Weighted clusters for the spin-1/2 ring-exchange model on a bond-depleted body-centred cubic lattice, J = (1, 0.8, 0.8), K = 0.2

Spins 1/2 sit on an infinite body-centred cubic lattice with 1/6 of its bonds removed. Its 3D cell has three sites (A, B1, B2), and B1(−1,0,0) is B1 shifted by (−1,0,0) cells. Each cell's ten bonds form three symmetry classes:
class 1, J₁ = 1: A–B1, A–B1(−1,0,0), A–B2(0,1,0), A–B2(−1,1,0) (making one-dimensional strands)
class 2, J₂ = 0.8: A–B1(0,1,0), A–B1(−1,1,0), A–B2, A–B2(−1,0,0) (making one-dimensional strands)
class 3, J₃ = 0.8: B1–B2(0,0,1), B1–B2(−1,0,1) (making chains)
H = Σ J Sᵢ·Sⱼ + K Σ R counts each bond once, with K = 0.2 and ħ = 1. Each cell has a term R on the rings A–B1–A(1,−1,0)–B2 and A–B1(0,1,0)–A(1,1,0)–B2(0,1,0). It is the cyclic permutation of the four spins plus its inverse. Bound the ground-state energy per site, e.

Bounds are rounded outwards (lower ones down, upper ones up). Unless stated otherwise, gaps and percentages come from the printed numbers.

Let c₁, c₂, c₃ be the means of ⟨S·S⟩ over each class and r that of ⟨R⟩ over the rings. Then e = (4/3)c₁ + (16/15)c₂ + (8/15)c₃ + (2/15)r. One bond has S·S = −3/4, 1/4 at total spin 0, 1, with levels −0.75, 0.25 in class 1; −0.6, 0.2 in classes 2 and 3. R lies between −2 and 2. Term by term, e ≥ −(4/3) × 0.75 − 2 × 0.6 − (2/3) × 0.4 > −2.4667.

Any state bounds e from above. These repeat a unit along the given cell vectors, perhaps with commuting or disjoint gates on top, so that interval arithmetic can evaluate them on the infinite lattice.
optimized unit | repeated by | e ≤
six unentangled spins | (1,1,−2) (1,0,0) (0,1,0) | −0.7333
one 6-site cluster | (1,1,−2) (1,0,0) (0,1,0) | −0.7704
one 6-site cluster joined by two 3-site gates | (1,1,−2) (1,0,0) (0,1,0) | −0.7997

For Anderson's cluster bound, spread one cell's total couplings, 4 for c₁, 3.2 for c₂, 1.6 for c₃ and 0.4 for r, over the matching terms in a cluster, to make an operator W. Averaged over its symmetry copies, ⟨W⟩ = 3e in the ground state, so e ≥ λ/3 for its lowest eigenvalue λ. The weights can be tuned, and other terms added with weights that cancel over equivalent places, since neither changes that average. These are five of 36 clusters tried with tuned weights, each the best trade-off of bound and simplicity in its size range, except IV, picked as a weaker contrast:
I, B1 with its six neighbours and one further site: B1, A(0,−1,0), A(1,−1,0), B2, A, A(1,0,0), B2(0,0,1), B2(−1,0,1)
II, a square with six of its 16 neighbours: A, B1, A(1,0,0), B2, B1(0,1,0), B2(0,1,0), A(0,−1,0), A(1,−1,0), B2(0,0,1), B2(−1,0,1)
III, B1 with its six neighbours and six further sites: B1, A(0,−1,0), A(1,−1,0), B1(0,−1,0), B2, A, A(1,0,0), B1(0,1,0), B2(0,0,1), B2(−1,0,1), B1(1,0,0), B1(−1,0,0), B2(0,1,0)
IV, a square with nine of its 18 neighbours: A, B1, A(1,0,0), B1(0,1,0), B2, A(0,−1,0), A(1,−1,0), B1(1,0,0), B1(−1,0,0), B2(0,0,1), B2(−1,0,1), A(0,1,0), A(1,1,0)
V, a class-1 square with ten of its 18 neighbours and two further sites: A, B1, A(1,0,0), B2(0,1,0), B2, B1(0,1,0), A(0,1,0), A(0,−1,0), A(1,1,0), A(1,−1,0), B1(0,−1,0), B2(0,2,0), B2(0,0,1), B1(0,1,−1), B2(−1,0,1), B1(1,1,−1)

The table has certified lower bounds on e, with the number of free weights in brackets. The gap is from a row's best bound to the best trial state's energy, relative to 0.8330, that state's depth below the infinite-temperature energy 1/30.
cluster | sites | bonds by class | equal weights | tuned weights | added pair terms | added four-site terms | gap | seconds
I | 8 | 4+4+2 | −1.0203 | −1.0026 (2) | −1.0026 (3) | −1.0026 (11) | 24% | 0.2
II | 10 | 6+6+2 | −1.0806 | −0.9994 (4) | −0.9993 (7) | −0.9978 (25) | 24% | 0.4
III | 13 | 10+8+4 | −1.0620 | −0.9882 (8) | −0.9830 (16) | not run | 22% | 2
IV | 13 | 8+8+4 | −1.0668 | −0.9945 (7) | −0.9763 (14) | not run | 21% | 2
V | 16 | 12+8+4 | −1.0297 | −0.9706 (3) | −0.9661 (7) | not run | 20% | 21
On V, tuned weights close 26% of the gap from −1.0297 and added pair terms 2.0%.

Number the sites of V from 1 to 16. Each row's terms share its weight evenly.
for | terms | equal weight | mean in a ground state of that W | tuned weight
c₁ | 1–2, 1–4, 2–3, 3–4 | 4/3 | −0.248 | 3.2
c₁ | 5–8, 5–10, 6–7, 6–9 | 4/3 | −0.326 | 0.7
c₁ | 7–12, 8–11, 9–12, 10–11 | 4/3 | −0.457 | 0.1
c₂ | 1–5, 1–6, 3–5, 3–6 | 1.6 | −0.354 | 1.1
c₂ | 2–8, 2–10, 4–7, 4–9 | 1.6 | −0.280 | 2.1
c₃ | 2–13, 2–15, 4–14, 4–16 | 1.6 | −0.387 | 1.6
r | 1–2–10–5, 1–6–9–4, 7–6–3–4, 8–2–3–5 | 0.4 | −0.199 | 0.4
Equal weights let c₁ be −0.457 on 7–12 but −0.248 on the equivalent 1–2. Tuning gives these two terms the weights 0.025 and 0.80, and both means become −0.340 in a mixture of the tuned W's lowest states. For total Sᶻ = 0, 1, 2, 3, 4, W's lowest levels are −2.9121, −2.9121, −2.9121, −2.8897, −2.8604, and no other sector goes below the least of them. With these rounded weights, interval Cholesky factorization proves W ≥ −2.9122, so e ≥ −0.9708. The table's −0.9706 comes from a separate certificate, with the weights tuned to seven decimals.

That optimum still tells apart operators that the lattice makes equivalent. Added terms equalize the sets (a), (b) and (c) in turn, each the best of up to four tried, using three of the four further free weights.
set | added terms | mean just before its turn | weight
(a) | S·S on 2–4 | 0.192 | −0.22
(a) | S·S on 5–11, 6–12 | 0.232 | 0.22
(b) | S·S on 1–3 | 0.229 | −0.53
(b) | S·S on 7–9, 8–10 | 0.238 | 0.53
(c) | S·S on 1–11, 1–12, 3–11, 3–12 | −0.212 | −0.12
(c) | S·S on 2–7, 2–9, 4–8, 4–10 | −0.196 | 0.12
The seven earlier weights are now 2.96, 0.75, 0.29, 0.96, 2.24, 1.6, 0.4. With this rounding, W ≥ −2.8988, so e ≥ −0.9663, a gain of 0.0045. With unrounded weights, the three steps bring 69%, 24% and 7% of the gain. The table's −0.9661 comes from a separate certificate, with all seven free weights tuned to seven decimals.

The best lower bound is the table's entry for V with added pair terms, whose certificate isn't printed. So −0.9661 ≤ e ≤ −0.7997, which is 0.0664 to 0.2328 below the unentangled state's −0.7333. Diagonalizing 18 sites with periods (2,0,0) (1,2,−1) (0,1,1) gives an uncertified −0.6665, which the upper bound rules out for the infinite lattice.
uncertified mean | optimum of cluster V | best trial state | difference × coefficient in e
c₁ | −0.3400 | −0.3214 | 0.0248
c₂ | −0.3158 | −0.2232 | 0.0988
c₃ | −0.2906 | −0.2547 | 0.0191
r | −0.1567 | 0.0205 | 0.0236
The last column adds up to 0.1663, which differs from cluster V's gap of 0.1664 owing to rounding.

Retuning cluster III, without added terms, at other values of K gives these bounds, beside its uncertified means:
K | e ≥ | c₁ | c₂ | c₃ | r
−0.4 | −1.1669 | −0.31 | −0.31 | −0.22 | 1.15
−0.2 | −1.0418 | −0.33 | −0.33 | −0.28 | 0.71
0 | −0.9821 | −0.35 | −0.33 | −0.31 | 0.19
0.4 | −1.0484 | −0.29 | −0.27 | −0.29 | −0.83
0.6 | −1.1974 | −0.23 | −0.22 | −0.24 | −1.31
1 | −1.5970 | −0.16 | −0.17 | −0.17 | −1.67
Used as a trial state at another K, the original ground state has energy e + ((2/3)r)(K − 0.2), which can't be below that row's bound. Since e ≤ −0.7997, K = 0.6 gives r ≥ (−1.1974 + 0.7997)/(4/15) ≥ −1.492 and K = −0.2 gives r ≤ (−1.0418 + 0.7997)/(−4/15) ≤ 0.908.